Building Bazley's bound for ¹Σ⁺, ³Σ⁺ and ³Π in Be₂H⁷⁺ (line with spacings R and 3R/2, R = 0.8 bohr)

Two electrons move in the continuum around fixed nuclei: Be(1), H and Be(2) lie on a line in that order, with spacings R and 3R/2, where R = 0.8. In atomic units Ĥ = h₁ + h₂ + 1/r₁₂, with h = −∇²/2 − 4/r_Be(1) − 1/r_H − 4/r_Be(2). Energies omit the nuclear repulsion, 4/0.8 + 4/1.2 + 16/2 ≈ 16.333. The point group is C∞v, of whose rotations about the z axis only multiples of 45° are used to sort the states. In each of the sectors ¹Σ⁺ (totally symmetric), ³Σ⁺ and ³Π (transforming like x), the levels are E₀ ≤ E₁ ≤ …, with each multiplet counted once. Which configurations carry the lower bound on E₀?

Bounds are rounded outwards (lower ones down, upper ones up), and M's diagonal is rounded up with a margin. Gaps and percentages come from the printed numbers.

The states of h below −2.65 are counted by the eigenvalues above 1 of its Birman–Schwinger kernel. Expanding that in 1518 Sturmians, with a bound on the rest, shows that eigenvalue number 18 is at most 0.953, so there are only 17: 7×σ + 4×π + δ. Gaussian orbitals |i⟩ approximate those, and 5×σ + 3×π + δ more, marked °, allow for correlation. Bounds on their residuals prove h ≥ Σ eᵢ|i⟩⟨i| − 2.65(1 − P), where P projects on all 30. These are the main ones used below, with their radius about the centre of charge, their mean inverse distance from each kind of centre (which shows where they sit) and their e:

orbital | √⟨r²⟩ | ⟨1/r_Be(1)⟩ | ⟨1/r_H⟩ | ⟨1/r_Be(2)⟩ | e
1σ | 1.02 | 3.90 | 1.33 | 0.55 | −11.317
2σ | 1.08 | 0.56 | 0.86 | 3.93 | −10.860
3σ | 0.851 | 1.22 | 1.88 | 1.02 | −6.430
1π | 1.25 | 0.90 | 0.99 | 0.75 | −5.089
4σ | 1.8 | 0.94 | 0.79 | 0.56 | −4.272
2π | 1.5 | 0.80 | 0.77 | 0.90 | −4.269
5σ | 1.9 | 0.57 | 0.60 | 0.97 | −3.987
3π | 2.0 | 0.62 | 0.67 | 0.60 | −2.864
4π | 2.3 | 0.55 | 0.55 | 0.53 | −2.777
8σ° | 1.6 | 1.26 | 1.39 | 0.79 | −2.117
9σ° | 1.7 | 0.86 | 0.87 | 1.28 | −1.795
6π° | 1.8 | 0.81 | 1.17 | 0.67 | −1.193

Without repulsion a configuration has its bare energy, the sum of its e. A state with an electron outside P is only known to lie above −11.317 − 2.65 = −13.967, a ceiling on every bound from these orbitals. Bazley's projection restores part of the repulsion: by Cauchy–Schwarz, 1/r₁₂ is at least the operator that is (Q r₁₂ Q)⁻¹ on a set Q of configurations and 0 elsewhere, so that replacement lowers every level. A bound is set either by an eigenvalue of the matrix inside Q or by something left outside. Q starts from the lowest configuration. Each later step adds the lowest one outside if that holds the bound down, and otherwise the one that gains most at that step. The first few give a certificate: with their bare energies D on a diagonal and a rounded matrix M ≥ Q r₁₂ Q, completing squares in D + M⁻¹ − x leaves as many negative ones as there are eigenvalues below x. That is done with the exact M⁻¹ and shown rounded, without terms under 0.0005, and rounding M and x can leave it a little below the table's row for the same configurations. The conclusions use each table's last row, and not these short certificates.

¹Σ⁺ has 12·13/2 (σ⊗σ) + 7·8/2 (π⊗π) + 2·3/2 (δ⊗δ) = 109 configurations. From above, 256 correlated Gaussians give −21.6565, which leaves 0.9775 to recover from bare (1σ)².

added to Q | its bare energy | bound set by | E₀ ≥ | recovered
(1σ)² | −11.317 − 11.317 = −22.634 | 1σ 2σ | −22.177 | 46.8%
1σ 2σ | −11.317 − 10.860 = −22.177 | (2σ)² | −21.720 | 93.5%
(2σ)² | −10.860 − 10.860 = −21.720 | Q's matrix | −21.681 | 97.5%
2σ 3σ | −10.860 − 6.430 = −17.290 | Q's matrix | −21.677 | 97.9%
1σ 3σ | −11.317 − 6.430 = −17.747 | Q's matrix | −21.674 | 98.2%
1σ 4σ | −11.317 − 4.272 = −15.589 | Q's matrix | −21.673 | 98.3%
1σ 8σ° | −11.317 − 2.117 = −13.434 | Q's matrix | −21.671 | 98.5%
all 109 |  | Q's matrix | −21.663 | 99.3%

For the first four, with x = −21.678:

rows of M | rows of M⁻¹, to four decimals | diagonal of D + M⁻¹ − x
0.590  −0.217  0.037  −0.040 | 1.7708  0.1958  −0.0275  0.0317 | 0.8148
−0.217  1.909  −0.227  0.131 | 0.1958  0.5717  0.1990  −0.0289 | 0.0727
0.037  −0.227  0.594  −0.149 | −0.0275  0.1990  1.8082  0.1872 | 1.7662
−0.040  0.131  −0.149  1.294 | 0.0317  −0.0289  0.1872  0.7983 | 5.1863

The quadratic form is about 5.186(v₄ + 0.006v₁ − 0.006v₂ + 0.036v₃)² + 1.759(v₃ − 0.016v₁ + 0.114v₂)² + 0.814(v₁ + 0.245v₂)² + 0.0011v₂². Outside Q nothing is below 1σ 3σ at −17.747, so E₀ ≥ −21.678, against the table's −21.677. Ignoring everything outside Q, (1σ)² alone, with its own ⟨r₁₂⟩, would give the false −22.634 + 1/0.5888 ≈ −20.936. Using only M's diagonal would give −21.653, which is 0.0035 above the upper bound.

³Σ⁺ has 12·11/2 (σ⊗σ) + 7·6/2 (π⊗π) + 2·1/2 (δ⊗δ) = 88 configurations. From above, 256 correlated Gaussians give −21.6492, which leaves 0.5278 to recover from bare 1σ 2σ.

added to Q | its bare energy | bound set by | E₀ ≥ | recovered
1σ 2σ | −11.317 − 10.860 = −22.177 | Q's matrix | −21.673 | 95.5%
2σ 3σ | −10.860 − 6.430 = −17.290 | Q's matrix | −21.667 | 96.6%
1σ 3σ | −11.317 − 6.430 = −17.747 | Q's matrix | −21.664 | 97.2%
1σ 5σ | −11.317 − 3.987 = −15.304 | Q's matrix | −21.662 | 97.6%
1σ 9σ° | −11.317 − 1.795 = −13.112 | Q's matrix | −21.661 | 97.8%
2σ 4σ | −10.860 − 4.272 = −15.132 | Q's matrix | −21.659 | 98.1%
2σ 8σ° | −10.860 − 2.117 = −12.977 | Q's matrix | −21.658 | 98.3%
all 88 |  | Q's matrix | −21.655 | 98.9%

For the first three, with x = −21.665:

rows of M | rows of M⁻¹, to four decimals | diagonal of D + M⁻¹ − x
1.982  −0.188  −0.124 | 0.5145  0.0708  0.0522 | 0.0025
−0.188  1.364  0.002 | 0.0708  0.7429  0.0060 | 5.1179
−0.124  0.002  1.219 | 0.0522  0.0060  0.8256 | 4.7436

The quadratic form is about 5.118(v₂ + 0.014v₁ + 0.001v₃)² + 4.744(v₃ + 0.011v₁)² + 0.0010v₁². Outside Q nothing is below 1σ 4σ at −15.589, so E₀ ≥ −21.665, against the table's −21.664.

³Π has 12·7 (σ⊗π) + 7·2 (π⊗δ) = 98 configurations. From above, 256 correlated Gaussians give −15.6512, which leaves 0.7548 to recover from bare 1σ 1π.

added to Q | its bare energy | bound set by | E₀ ≥ | recovered
1σ 1π | −11.317 − 5.089 = −16.406 | 2σ 1π | −15.949 | 60.5%
2σ 1π | −10.860 − 5.089 = −15.949 | Q's matrix | −15.714 | 91.7%
1σ 2π | −11.317 − 4.269 = −15.586 | Q's matrix | −15.706 | 92.7%
1σ 4π | −11.317 − 2.777 = −14.094 | Q's matrix | −15.698 | 93.8%
1π 4σ | −5.089 − 4.272 = −9.361 | Q's matrix | −15.694 | 94.3%
1σ 3π | −11.317 − 2.864 = −14.181 | Q's matrix | −15.691 | 94.7%
1σ 6π° | −11.317 − 1.193 = −12.510 | Q's matrix | −15.686 | 95.4%
all 98 |  | Q's matrix | −15.661 | 98.7%

For the first three, with x = −15.707:

rows of M | rows of M⁻¹, to four decimals | diagonal of D + M⁻¹ − x
1.444  −0.029  −0.408 | 0.7421  0.0219  0.1740 | 0.0431
−0.029  1.645  −0.083 | 0.0219  0.6100  0.0340 | 0.3680
−0.408  −0.083  1.751 | 0.1740  0.0340  0.6132 | 0.7342

The quadratic form is about 0.734(v₃ + 0.237v₁ + 0.046v₂)² + 0.366(v₂ + 0.038v₁)² + 0.0014v₁². Outside Q nothing is below 2σ 2π at −15.129, so E₀ ≥ −15.707, against the table's −15.706.

Taking out of the full Q every configuration with an orbital of one symmetry lowers the bounds by:

orbitals | ¹Σ⁺ | ³Σ⁺ | ³Π
σ | 0.971 (to bare (1σ)²) | 0.522 (to bare 1σ 2σ) | 0.745 (to bare 1σ 1π)
π | 0.001 | 0.001 | 0.745 (to bare 1σ 1π)
δ | under 0.001 | under 0.001 | 0.004

The full bounds took 31 s. In the vector that attains each (uncertified), the slack comes from the projected repulsion and from replacing h by e. Those two parts reach from the unrounded bound up to that vector's own true energy, and so need not add up to the gap to the Gaussians' upper bound. That gap is also given relative to the ionization energy (the ion's ground energy, from a separate trial function, less this level's upper bound: −11.314 + 21.656 = 10.342 for ¹Σ⁺, −11.314 + 21.649 = 10.335 for ³Σ⁺, −11.314 + 15.651 = 4.337 for ³Π).

sector | leading weights | true − projected repulsion | ⟨h₁ + h₂⟩ − bare | gap
¹Σ⁺ | 1σ 2σ 0.933, (1σ)² 0.052, (2σ)² 0.014 | 0.5308 − 0.5295 = 0.0013 | 0.0053 | 0.0065 (0.063%)
³Σ⁺ | 1σ 2σ 0.999, 2σ 3σ 0.00018, 1σ 3σ 0.00011 | 0.5206 − 0.5202 = 0.0004 | 0.0053 | 0.0058 (0.056%)
³Π | 1σ 1π 0.923, 1σ 2π 0.070, 2σ 2π 0.0019 | 0.6790 − 0.6736 = 0.0054 | 0.0053 | 0.0098 (0.23%)